Testing the largest local energy for a sech-type well in three-dimensional hyperbolic space

(a) A particle in three-dimensional hyperbolic space of curvature −1 has H = −∇² + V with V = sech²r − 4 sech⁴r − 10 sech⁶r (ħ²/2m = 1), where r is the distance from a fixed point. E₀ is its lowest energy. The ground state has no node, so work among radial states. Here ∇²ψ = ψ″ + 2ψ′ coth r, with weight sinh²r. Put y = sech²r ∈ (0, 1], so that y′ = −2y tanh r, tanh²r = 1 − y and V = y − 4y² − 10y³. Let φ > 0 have −φ′/φ = W, where W = (y − 1/2) tanh r. Prove or refute the claim E₀ ≤ sup Hφ/φ.
(b) As in (a), with V = 2 sech²r − 4 sech⁴r − 10 sech⁶r (which becomes 2y − 4y² − 10y³) and W = −y tanh r.

Bounds are rounded outwards (lower ones down, upper ones up). Gaps and percentages come from the rounded numbers as printed.

(a) The local energy is U = Hφ/φ = V + div W − W², where div W = W′ + 2W coth r. Here
  div W = −1 − y/2 + 3y² and W² = 1/4 − 5y/4 + 2y² − y³
  U = −5/4 + 7y/4 − 3y² − 9y³
  −13/12 − U = 1/6 − 7y/4 + 3y² + 9y³ = (y − 1/6)²(6 + 9y) ≥ 0
so sup U ≤ −13/12 < −1.083. That would bound E₀ if φ were a trial state, but it is not normalizable.

The other half of Barta's inequality, E₀ ≥ inf U, holds for any other W too, and needs no decay. With W = (a + by) tanh r, U = 2a − a² + (a² − 2ab + a + 1)y + (2ab − b² + 3b − 4)y² + (b² − 10)y³, and inf U is largest near a = 1.71 and b = 2.60. For W = (5/3 + 8y/3) tanh r,
  div W = 10/3 + 5y/3 + 8y² and W² = 25/9 + 55y/9 − 16y²/9 − 64y³/9
  U = 5/9 − 31y/9 + 52y²/9 − 26y³/9
  U + 1/9 = 2/3 − 31y/9 + 52y²/9 − 26y³/9 = (y − 9/20)²(143/45 − 26y/9) + 139/6000 + y/1800 ≥ 0
so E₀ ≥ −1/9 > −0.112. That exceeds −13/12, so the claim is false.

Upper bound. Take ψ = (1 + 7y/2)χ with χ = sech²r, so that ψ′/χ = (−2 − 14y) tanh r. Averaging over the normalized χ², ⟨yⁿ⁺¹⟩/⟨yⁿ⟩ = 2(n + 1)/(2n + 5), so ⟨y⟩ = 2/5, ⟨y²⟩ = 8/35, ⟨y³⟩ = 16/105, ⟨y⁴⟩ = 128/1155 and ⟨y⁵⟩ = 256/3003. Then
  norm = ⟨1 + 7y + 49y²/4⟩ = 1 + 14/5 + 14/5 = 33/5
  kinetic = ⟨4 + 52y + 140y² − 196y³⟩ = 4 + 104/5 + 32 − 448/15 = 404/15
  potential = ⟨y + 3y² − 103y³/4 − 119y⁴ − 245y⁵/2⟩ = 2/5 + 24/35 − 412/105 − 2176/165 − 4480/429 = −7226/273
and E₀ ≤ (404/15 − 7226/273)/(33/5) = 634/9009 < 0.071.

So −0.112 ≤ E₀ ≤ 0.071, a gap of 19% of the binding energy (0.974 below the continuum at 1). Numerically (uncertified) E₀ ≈ 0.0259. On the same scale the lower bound misses it by 14%, and the upper by 4.6%.

(b) Here
  div W = −3y² and W² = y² − y³
  U = 2y − 8y² − 9y³
  1/8 − U = 1/8 − 2y + 8y² + 9y³ = 8(y − 1/8)² + 9y³ ≥ 0
so sup U ≤ 1/8 = 0.125. That would bound E₀ if φ were a trial state, but it is not normalizable.

With W = (a + by) tanh r, U = 2a − a² + (a² − 2ab + a + 2)y + (2ab − b² + 3b − 4)y² + (b² − 10)y³, and inf U is largest near a = 1.44 and b = 2.71. For W = (7/5 + 14y/5) tanh r,
  div W = 14/5 + 7y/5 + 42y²/5 and W² = 49/25 + 147y/25 − 196y³/25
  U = 21/25 − 62y/25 + 22y²/5 − 54y³/25
  U − 2/5 = 11/25 − 62y/25 + 22y²/5 − 54y³/25 = (54/25)(y − 1/3)²(1 − y) + (4/5)(y − 1/2)² ≥ 0
so E₀ ≥ 2/5 = 0.4. That exceeds 1/8, so the claim is false.

Upper bound. Take ψ = (1 + 3y)χ with χ = (sech r)^(3/2), so that ψ′/χ = (−3/2 − 21y/2) tanh r. Averaging over the normalized χ², ⟨yⁿ⁺¹⟩/⟨yⁿ⟩ = (2n + 1)/(2(n + 2)), so ⟨y⟩ = 1/4, ⟨y²⟩ = 1/8, ⟨y³⟩ = 5/64, ⟨y⁴⟩ = 7/128 and ⟨y⁵⟩ = 21/512. Then
  norm = ⟨1 + 6y + 9y²⟩ = 1 + 3/2 + 9/8 = 29/8
  kinetic = ⟨9/4 + 117y/4 + 315y²/4 − 441y³/4⟩ = 9/4 + 117/16 + 315/32 − 2205/256 = 2763/256
  potential = ⟨2y + 8y² − 16y³ − 96y⁴ − 90y⁵⟩ = 1/2 + 1 − 5/4 − 21/4 − 945/256 = −2225/256
and E₀ ≤ (2763/256 − 2225/256)/(29/8) = 269/464 < 0.580.

So 0.400 ≤ E₀ ≤ 0.580, a gap of 40% of the binding energy (0.455 below the continuum at 1). Numerically (uncertified) E₀ ≈ 0.5451. On the same scale the lower bound misses it by 32%, and the upper by 7.7%.